Frustration among ten commuting Pauli strings on four qubits

Each site has a spin ½ with Pauli matrices X, Y, Z, and a string is a product of these. Using the relations among its commuting terms, find the lowest eigenvalue E₀ of
  (a) H = −2Z₁Z₂ − X₃Z₄ − 2X₁X₂X₃ − Y₁Y₂X₃ − Y₁Y₂Z₄ + 2Z₁Z₃X₄ − Z₂Z₃X₄ − 2Z₂Y₃Y₄ − 2X₁Y₂Z₃Y₄ − X₁Y₂Y₃X₄
  (b) H = −Y₁X₂ − X₃Z₄ − Z₁Z₂X₃ − X₁Y₂X₃ + Z₁Z₂Z₄ − X₁Y₂Z₄ − Y₁Z₃X₄ − Y₁Y₃Y₄ + X₂Z₃X₄ − X₁Z₂Z₃Y₄
  (c) H = −3X₁Z₂ − 5X₃Z₄ + 4Y₁Y₂X₃ + 3Z₁X₂X₃ + 2Y₁Y₂Z₄ − 2Z₁X₂Z₄ − 5Z₂Y₃Y₄ + 5Z₂Z₃X₄ − 2Y₁X₂Y₃X₄ + 3Y₁X₂Z₃Y₄

(a) Give each string the sign that H favours: g₁ = Z₁Z₂, g₂ = X₃Z₄, g₃ = X₁X₂X₃, g₄ = Y₁Y₂X₃, g₅ = Y₁Y₂Z₄, g₆ = −Z₁Z₃X₄, g₇ = Z₂Z₃X₄, g₈ = Z₂Y₃Y₄, g₉ = X₁Y₂Z₃Y₄, g₁₀ = X₁Y₂Y₃X₄. With the projectors uₖ = (1 − gₖ)/2,
  H = −15 + 4u₁ + 2u₂ + 4u₃ + 2u₄ + 2u₅ + 4u₆ + 2u₇ + 4u₈ + 4u₉ + 2u₁₀.

Where a product is −1, at least one factor is −1. Among the frustrated products are
  g₁g₃g₄ = (−Y₁Y₂X₃)(Y₁Y₂X₃) = −1, so u₁ + u₃ + u₄ ≥ 1
  g₁g₆g₇ = (−Z₂Z₃X₄)(Z₂Z₃X₄) = −1, so u₁ + u₆ + u₇ ≥ 1
  g₂g₉g₁₀ = (−X₁Y₂Y₃X₄)(X₁Y₂Y₃X₄) = −1, so u₂ + u₉ + u₁₀ ≥ 1
With weights 2, 2 and 2 they add up to 4u₁ + 2u₂ + 2u₃ + 2u₄ + 2u₆ + 2u₇ + 2u₉ + 2u₁₀ ≥ 6. No coefficient exceeds H's, so E₀ ≥ −15 + 6 = −9.

The strings g₁, g₂, g₃ and g₆ are independent, so some state has g₁ = g₃ = g₆ = 1, g₂ = −1. In it
  g₄ = −g₁g₃ = −1
  g₅ = −g₁g₂g₃ = 1
  g₇ = −g₁g₆ = −1
  g₈ = −g₁g₂g₆ = 1
  g₉ = −g₁g₂g₃g₆ = 1
  g₁₀ = g₁g₃g₆ = 1
It pays for g₂, g₄ and g₇, and has energy −15 + 2 + 2 + 2 = −9. The bounds meet, so E₀ = −9.

(b) Let g₁ = Y₁X₂, g₂ = X₃Z₄, g₃ = Z₁Z₂X₃, g₄ = X₁Y₂X₃, g₅ = −Z₁Z₂Z₄, g₆ = X₁Y₂Z₄, g₇ = Y₁Z₃X₄, g₈ = Y₁Y₃Y₄, g₉ = −X₂Z₃X₄, g₁₀ = X₁Z₂Z₃Y₄. Then
  H = −10 + 2u₁ + 2u₂ + 2u₃ + 2u₄ + 2u₅ + 2u₆ + 2u₇ + 2u₈ + 2u₉ + 2u₁₀.

Among the frustrated products are
  g₁g₇g₉ = (X₂Z₃X₄)(−X₂Z₃X₄) = −1, so u₁ + u₇ + u₉ ≥ 1
  g₂g₃g₅ = (Z₁Z₂Z₄)(−Z₁Z₂Z₄) = −1, so u₂ + u₃ + u₅ ≥ 1
  g₅g₇g₁₀ = (−X₁Z₂Z₃Y₄)(X₁Z₂Z₃Y₄) = −1, so u₅ + u₇ + u₁₀ ≥ 1
  g₆g₉g₁₀ = (−X₁Z₂Z₃Y₄)(X₁Z₂Z₃Y₄) = −1, so u₆ + u₉ + u₁₀ ≥ 1
With weights 1, 1, 1 and 1 they add up to u₁ + u₂ + u₃ + 2u₅ + u₆ + 2u₇ + 2u₉ + 2u₁₀ ≥ 4, so E₀ ≥ −10 + 4 = −6.

The strings g₁, g₂, g₃ and g₇ are independent, so some state has g₁ = g₂ = g₃ = g₇ = 1. In it
  g₄ = g₁g₃ = 1
  g₅ = −g₂g₃ = −1
  g₆ = g₁g₂g₃ = 1
  g₈ = g₂g₇ = 1
  g₉ = −g₁g₇ = −1
  g₁₀ = g₂g₃g₇ = 1
It pays for g₅ and g₉, and has energy −10 + 2 + 2 = −6. The bounds meet, so E₀ = −6.

(c) Let g₁ = X₁Z₂, g₂ = X₃Z₄, g₃ = −Y₁Y₂X₃, g₄ = −Z₁X₂X₃, g₅ = −Y₁Y₂Z₄, g₆ = Z₁X₂Z₄, g₇ = Z₂Y₃Y₄, g₈ = −Z₂Z₃X₄, g₉ = Y₁X₂Y₃X₄, g₁₀ = −Y₁X₂Z₃Y₄. Then
  H = −34 + 6u₁ + 10u₂ + 8u₃ + 6u₄ + 4u₅ + 4u₆ + 10u₇ + 10u₈ + 4u₉ + 6u₁₀.

Among the frustrated products are
  g₁g₅g₆ = (−Z₁X₂Z₄)(Z₁X₂Z₄) = −1, so u₁ + u₅ + u₆ ≥ 1
  g₂g₇g₈ = (Z₂Z₃X₄)(−Z₂Z₃X₄) = −1, so u₂ + u₇ + u₈ ≥ 1
  g₃g₇g₁₀ = (Y₁X₂Z₃Y₄)(−Y₁X₂Z₃Y₄) = −1, so u₃ + u₇ + u₁₀ ≥ 1
With weights 4, 4 and 6 they add up to 4u₁ + 4u₂ + 6u₃ + 4u₅ + 4u₆ + 10u₇ + 4u₈ + 6u₁₀ ≥ 14, so E₀ ≥ −34 + 14 = −20.

The strings g₁, g₂, g₃ and g₇ are independent, so some state has g₁ = g₂ = g₃ = 1, g₇ = −1. In it
  g₄ = g₁g₃ = 1
  g₅ = g₂g₃ = 1
  g₆ = −g₁g₂g₃ = −1
  g₈ = −g₂g₇ = 1
  g₉ = −g₂g₃g₇ = 1
  g₁₀ = −g₃g₇ = 1
It pays for g₆ and g₇, and has energy −34 + 4 + 10 = −20. The bounds meet, so E₀ = −20.